TM gap above band 2 of a rectangular photonic crystal of round rods, with plane group pm

Light in the plane of an infinite crystal obeys −∇²E = (2πν)² εE, for the field perpendicular to the plane, where ν is 1 over the vacuum wavelength. The cell is spanned by perpendicular vectors of lengths 1 and 0.8. With centres in fractional coordinates, ε = 12 in a disc of radius 0.2 centred at (1/2, 0); ε = 12 in a disc of radius 0.15 centred at (0, 3/4); and ε = 2 elsewhere. Bound max ν₂(k) and min ν₃(k) over the Brillouin zone.

Bounds, including that on |k|, are rounded outwards (lower ones down, upper ones up). So are the percentages that bound gap/midgap, which come from the printed bounds on ν.

Wave vectors are listed in the reciprocal basis, so exp(2πi G·r) is periodic for integers G = (h, j), and |G|² = h² + 1.5625j². The discs fill f = π×0.2²/0.8 ≈ 0.15708 and π×0.15²/0.8 ≈ 0.08836 of the cell. So ε has mean 4.454 and Fourier coefficients 10 × Σ f F S, where F = 2J₁(x)/x at x = 2π|G| × radius, and S is the mean of exp(−2πi G·r) over the centres. These are the first few, with each entry calculated from unrounded values:

G | G² | x | F | S | coefficient
(1, 0) | 1 | 1.26, 0.94 | 0.815, 0.893 | −1, 1 | −0.491
(0, 1) | 1.5625 | 1.57, 1.18 | 0.722, 0.836 | 1, i | 1.134 + 0.739i
(1, 1) | 2.5625 | 2.01, 1.51 | 0.573, 0.741 | −1, i | −0.899 + 0.655i
(2, 0) | 4 | 2.51, 1.88 | 0.393, 0.617 | 1, 1 | 1.162
(2, 1) | 5.5625 | 2.96, 2.22 | 0.238, 0.497 | 1, i | 0.374 + 0.439i
(0, 2) | 6.25 | 3.14, 2.36 | 0.181, 0.449 | 1, −1 | −0.112
(1, 2) | 7.25 | 3.38, 2.54 | 0.110, 0.384 | −1, −1 | −0.512

Write [g] for a function's matrix in the kept plane waves. Ritz's method, with [ε], gives upper bounds. By Cauchy–Schwarz, multiplication by a positive g is at least the operator that is [1/g]⁻¹ on those waves and 0 on the rest. Apply that to g = c − ε, with a constant c > 12. The omitted waves then decouple and see ε = c. So replacing [ε] by c − [1/g]⁻¹ gives lower bounds, so long as each omitted wave has |k + G|² ≥ cν².

For example, at k = (1/2, 0) keep the two waves with |k + G|² = 0.25, the next having 1.8125. The better standing wave puts 0.2454 + 0.0491 of its square in the discs, so ν₁² ≤ 0.25/(0.2945×12 + 0.7055×2), or ν₁ ≤ 0.225. For ν = 0.211, c ≈ 40.71, and the replacement's larger eigenvalue is c − 1/(0.2945×0.034831 + 0.7055×0.025833) ≈ 5.601, at most |k|²/ν² ≈ 5.615. So ν₁ ≥ 0.211 there.

Symmetry and time reversal leave 1/4 of the zone, a quadrilateral with corners Γ = (0, 0), X = (1/2, 0), Y = (0, 1/2) and S = (1/2, 1/2). There |k| ≤ 0.801, so c = (least omitted |G| − 0.801)²/0.59², rounded down, serves up to ν = 0.59. Where a coarse search puts the edges:

waves | next G² | c | ν₂ at (0, 1/8) | ν₃ at (3/8, 1/2) | time
15 | 6.25 | 8.29 | ≤ 0.378, no lower bound | ≤ 0.445, no lower bound | 5 ms
47 | 18.0625 | 34.1 | [0.3698, 0.3741] | [0.4259, 0.4326] | 16 ms
133 | 55.0625 | 125 | [0.37327, 0.37380] | [0.43107, 0.43197] | 95 ms
353 | 140.5625 | 351 | [0.37364, 0.37376] | [0.43168, 0.43187] | 1.0 s

With 353 waves, the symmetry points and corners have:

k | vacuum ν² | ν₂ | ν₃
Γ | 0, 1 (×2) | [0.373, 0.374] | [0.498, 0.499]
X | 1/4 (×2), 29/16 (×4) | [0.242, 0.243] | [0.552, 0.553]
Y | 0.39 (×2), 1.39 (×4) | [0.325, 0.326] | [0.459, 0.460]
S | 0.64 (×4) | [0.328, 0.330] | [0.440, 0.441]

The quadratic form is convex in k. So on a triangle, the top Ritz value in the centre's two lowest states is greatest at a corner, and bounds ν₂ from above. Five triangles give ν₂ ≤ 0.4040:

corners | its ν there
Γ, Y, (1/4, 1/4) | 0.4040, 0.3801, 0.3577
Γ, (1/4, 0), (1/4, 1/4) | 0.3951, 0.3314, 0.3456
(1/4, 0), X, (1/4, 1/4) | 0.3277, 0.2491, 0.3505
(1/4, 1/4), Y, S | 0.3699, 0.3589, 0.3624
(1/4, 1/4), X, S | 0.3482, 0.2533, 0.3674

For ν₃, take the lower-bound form, replace it by its tangent in k at the centre, and add a large penalty, of rank two, on its own two lowest states there. The least eigenvalue is then at most ν₃², and concave in k, so it's least at a corner. Five triangles give ν₃ ≥ 0.3888:

corners | its ν there
Γ, Y, (1/4, 1/4) | 0.4736, 0.3888, 0.4651
Γ, X, (1/4, 1/4) | 0.4615, 0.5377, 0.4671
(1/4, 1/4), Y, S | 0.4498, 0.4253, 0.3980
(1/4, 1/4), X, (1/2, 1/4) | 0.4657, 0.5448, 0.4907
(1/4, 1/4), (1/2, 1/4), S | 0.4671, 0.4884, 0.4103

Now bisect the worst cell repeatedly, each half keeping its parent's bound if that is better.

triangles | max ν₂ ≤ | min ν₃ ≥ | gap/midgap ≥ | time
2 + 2 | 0.4315 | 0.3490 | not proved | 0.5 s
5 + 5 | 0.4040 | 0.3888 | not proved | 1.9 s
20 + 20 | 0.3759 | 0.4278 | 12.9% | 8.8 s
80 + 80 | 0.3739 | 0.4301 | 13.9% | 38 s
240 + 80 | 0.3739 | 0.4301 | 13.9% | 51 s

So 0.3739 < ν < 0.4301 has no TM mode. Conversely ν₂ ≥ 0.37364 at (0, 1/8) and ν₃ ≤ 0.4304 at (21/64, 1/2), which encloses both edges and limits the ratio to 14.2%. Before rounding, the cutoff's uncertainty in those two levels makes up 84% of the enclosures' combined width. The Ritz states of ν₂ at (0, 3/32) and ν₃ at (21/64, 1/2) hold 91% and 55% of their electric energy where ε = 12.

TE modes fill this gap: band 2 runs from below 0.304 at X to above 0.521 at Γ.

With 147 waves and other sizes:

radius | max ν₂ | min ν₃
0.17, 0.12 | [0.404, 0.407] | [0.471, 0.473]
0.19, 0.14 | [0.382, 0.384] | [0.443, 0.445]
0.21, 0.16 | [0.364, 0.366] | [0.415, 0.417]
0.23, 0.18 | [0.350, 0.352] | [0.387, 0.389]

Raising ε anywhere lowers every frequency, so 0.384 < ν < 0.415 stays free of TM modes even if each radius errs independently by up to 0.01.